The spinless Salpeter equation for two quarks of mass 0.5 GeV in the logarithmic potential

In the continuum in three dimensions (ħ = c = 1, r in GeV⁻¹), H = 2√(p² + 0.25) + V(r), with V = 0.75 ln r. Bound the lowest level E for ℓ = 0, 1 and 3. Gaps are relative to the kinetic energy, without the rest mass.

Bounds are rounded outwards (lower ones down, upper ones up). Gaps and other percentages come from the printed numbers.

Two local substitutes for the root give lower bounds. One is Herbst's inequality, which in the sector ℓ is |p| ≥ C/r with C = 2Γ(ℓ/2 + 1)²/Γ(ℓ/2 + ½)². It's applied after √(p² + 0.25) ≥ s|p| + 0.5√(1 − s²) for any s in [0, 1]. The other uses that the square root is operator monotone: for any φ(r), 0.25 + p² ≥ M = 0.25 + φ′ + (2ℓ + 2)φ/r − φ², so H ≥ V + 2√M if M ≥ 0. From above, the root lies below each tangent (0.25 + p² + μ²)/(2μ), which gives a Schrödinger operator, and Ritz's method can take it exactly in momentum space. All bounds are proved in interval arithmetic. Brackets show the gap to the best bound on the other side.

For ℓ = 0, where the kinetic energy is about 0.473 (uncertified):
- With C = 2/π and s = 0.73, V + 1.46C/r ≥ 0.9109, with its minimum at r ≈ 1.2, and the mass adds about 0.6834, so E ≥ 1.594 (93%).
- φ = 0.5 gives M = 1/r and E ≥ 1.931 (21%), tightest at r ≈ 1.8.
- φ = 0.3 + 0.142r e^(−0.2r) gives M = 0.6/r + 0.16 + 0.426e^(−0.2r) − 0.1136r e^(−0.2r) − 0.020164r²e^(−0.4r) and E ≥ 2.001 (6.7%), tightest at r ≈ 1.1 and 4.3.
- The best φ solves a Klein–Gordon problem: a validated node count shows 0.25 + p² ≥ max(2.018 − V, 0)²/4, so E ≥ 2.018 (3.1%).
- The nonrelativistic tangent μ = 0.5 adds 1 to the level of p²/0.5 + V, at most 1.1511, so E ≤ 2.152 (28%).
- The tangent μ = 0.72 adds about 1.0672 to the level of p²/0.72 + V, at most 1.0144, so E ≤ 2.082 (14%).
- The radial function e^(−0.6r) has ⟨V⟩ ≈ 0.5553 and ⟨p²⟩ = 0.36, so Jensen's inequality would put its kinetic term below 1.5621. Its momentum density, ∝ p²/(p² + 0.36)⁴, gives about 1.4793, so E ≤ 2.035 (3.6%).
- Polynomials of 4, 6 and 8 terms times e^(−r) give E ≤ 2.03268, 2.03261 and 2.03261 (1 s).
So 2.018 ≤ E ≤ 2.03261, a gap of 3.1%. The last Ritz step gained under 0.1% of that.

For ℓ = 1, where the kinetic energy is about 0.462 (uncertified):
- With C = π/2 and s = 0.72, V + 1.44C/r ≥ 1.5779, with its minimum at r ≈ 3.0, and the mass adds about 0.6940, so E ≥ 2.271 (49%).
- φ = 0.5 gives M = 2/r and E ≥ 2.451 (11%), tightest at r ≈ 3.6.
- φ = 0.18 + 0.17r e^(−0.2r) gives M = 0.72/r + 0.2176 + 0.85e^(−0.2r) − 0.0952r e^(−0.2r) − 0.0289r²e^(−0.4r) and E ≥ 2.473 (5.8%), tightest at r ≈ 4.6.
- The best φ gives E ≥ 2.4948 (1.0%).
- The nonrelativistic tangent μ = 0.5 adds 1 to the level of p²/0.5 + V, at most 1.59867, so E ≤ 2.5987 (22%).
- The tangent μ = 0.72 adds about 1.06722 to the level of p²/0.72 + V, at most 1.46193, so E ≤ 2.5292 (7.4%).
- The radial function r e^(−0.57r) has ⟨V⟩ ≈ 1.03132 and ⟨p²⟩ = 0.3249, so Jensen's inequality would put its kinetic term below 1.51645. Its momentum density, ∝ p⁴/(p² + 0.3249)⁶, gives about 1.47014, so E ≤ 2.5015 (1.5%).
- Polynomials of 4, 6 and 8 terms times r e^(−0.8r) give E ≤ 2.499569, 2.499567 and 2.499567 (1 s).
So 2.4948 ≤ E ≤ 2.499567, a gap of 1.0%. The last Ritz step gained under 0.1% of that.

For ℓ = 3, where the kinetic energy is about 0.454 (uncertified):
- With C = 9π/8 and s = 0.72, V + 1.44C/r ≥ 2.1861, with its minimum at r ≈ 6.8, and the mass adds about 0.6940, so E ≥ 2.880 (25%).
- φ = 0.5 gives M = 4/r and E ≥ 2.971 (5.3%), tightest at r ≈ 7.1.
- φ = 0.34 + 0.03296r e^(−0.05r) gives M = 2.72/r + 0.1344 + 0.29664e^(−0.05r) − 0.0240608r e^(−0.05r) − 0.0010863616r²e^(−0.1r) and E ≥ 2.9915 (0.75%), tightest at r ≈ 6.7 and 14.
- The best φ gives E ≥ 2.9935 (0.31%).
- The nonrelativistic tangent μ = 0.5 adds 1 to the level of p²/0.5 + V, at most 2.08092, so E ≤ 3.0810 (19%).
- The tangent μ = 0.72 adds about 1.06722 to the level of p²/0.72 + V, at most 1.94418, so E ≤ 3.0114 (3.9%).
- The radial function r³ e^(−0.55r) has ⟨V⟩ ≈ 1.53400 and ⟨p²⟩ = 0.3025, so Jensen's inequality would put its kinetic term below 1.48661. Its momentum density, ∝ p⁸/(p² + 0.3025)¹⁰, gives about 1.46235, so E ≤ 2.9964 (0.64%).
- Polynomials of 4, 6 and 8 terms times r³ e^(−0.8r) give E ≤ 2.994967, 2.994926 and 2.994926 (1.1 s).
So 2.9935 ≤ E ≤ 2.994926, a gap of 0.31%. The last Ritz step gained under 0.1% of that.

The step from ℓ = 0 to ℓ = 1 is therefore between 0.462 and 0.482 GeV.